Randomly frozen atoms in a harmonic four-dimensional hypercubic lattice: the zero-point energy

Atoms of mass 1 on the infinite four-dimensional hypercubic lattice have one displacement x each. A site has 8 neighbours. A bond costs ½K(x_i − x_j)², with K = 1, and each site has a tether ½x². Independently, with probability 1/2, each atom is frozen in place.
Bound the quantum ground-state energy per atom, e, with ħ = 1.

Bounds and ranges, including those in percent, are rounded outwards (lower ends down, upper ends up). Gaps and other percentages come from the printed bounds.

Let ξ = 1 or 0 be the factor on an atom's inverse mass, so that ξ_k = ⟨ξᵏ⟩ = 1/2 for every k ≥ 1. With D the force-constant matrix in mass-weighted coordinates, e = ½ tr √D per atom. This is 1.479517 to 1.479543 if every ξ = 1, and 0 if every ξ = 0. It is jointly concave in the ξ's and, as a trace norm, jointly convex in their square roots. By Jensen's inequality, the uniform crystal with ξ = 1/2 gives e ≤ 1.047, and that with ξ = 1/4 = ⟨√ξ⟩² gives e ≥ 0.739. The latter is also the energy of two pure domains, up to rounding.

At most μ₀ = 1/2 mode per atom can have ω > 0. The moments μ_k = tr Dᵏ per atom are sums over closed walks on the atoms. Staying has the weight 9/m, and stepping along a bond −K/m. Using one atom j times brings a factor ξ_j:
μ₁ = 9ξ₁ = 9/2
μ₂ = 81ξ₂ + 8ξ₁² = 85/2
μ₃ = 729ξ₃ + 216ξ₁ξ₂ = 837/2
μ₄ = 6561ξ₄ + 2592ξ₁ξ₃ + 1304ξ₂² + 112ξ₁²ξ₂ + 48ξ₁⁴ = 8543/2
μ₅ = 59049ξ₅ + 29160ξ₁ξ₄ + 29520ξ₂ξ₃ + 2520ξ₁²ξ₃ + 2520ξ₁ξ₂² + 2160ξ₁³ξ₂ = 89919/2

Now 2e sums ω over the modes, and μ_k sums ω²ᵏ. By Hölder's inequality, e ≤ ½√(μ₀μ₁) ≤ 0.7500 and e ≥ ½√(μ₁³/μ₂) ≥ 0.7321. Polynomials that are nonnegative for ω ≥ 0 and have no odd power beyond ω, summed over the modes, do better:
(ω − 3)⁴(ω² + 12ω + 45) = ω⁶ − 45ω⁴ + 1215ω² − 3888ω + 3645 ≥ 0, so 7776e ≤ 3645μ₀ + 1215μ₁ − 45μ₂ + μ₃, or e ≤ 0.7454.
ω(ω − 3)⁴(ω³ + 12ω² + 52.2ω + 86.4) = ω⁸ − 37.8ω⁶ + 567ω⁴ − 5103ω² + 6998.4ω ≥ 0, so 13996.8e ≥ 5103μ₁ − 567μ₂ + 37.8μ₃ − μ₄, or e ≥ 0.7440.

Such polynomials with n double roots need the moments up to μ_2n, and the best roots are Gauss nodes. The moments are exact, from an expansion in the fluctuations of ξ with the listed number of terms.
n | μ_2n/μ_(2n−1) | terms | e ≥ | e ≤ | gap/upper bound | seconds from n − 1 to n
2 | 10.2 | 828 | 0.74450 | 0.74530 | 0.11% | 0.002
3 | 10.8 | 9518 | 0.745137 | 0.745190 | 0.0071% | 0.01
4 | 11.3 | 102744 | 0.745180 | 0.745185 | 0.00067% | 0.1
In all, 0.745180 ≤ e ≤ 0.745185.

The random mixture lies 0.731% to 0.734% above two pure domains. At other probabilities, with n = 4:
probability | μ₁ | μ₂ | e ≥ | e ≤ | excess over domains
0.1 | 8.1 | 79.38 | 1.333532 | 1.333696 | 0.14% to 0.17%
0.25 | 6.75 | 65.25 | 1.113840 | 1.113888 | 0.376% to 0.384%
0.75 | 2.25 | 20.75 | 0.373819 | 0.373820 | 1.063% to 1.066%
0.9 | 0.9 | 8.18 | 0.149813 | 0.149814 | 1.256% to 1.259%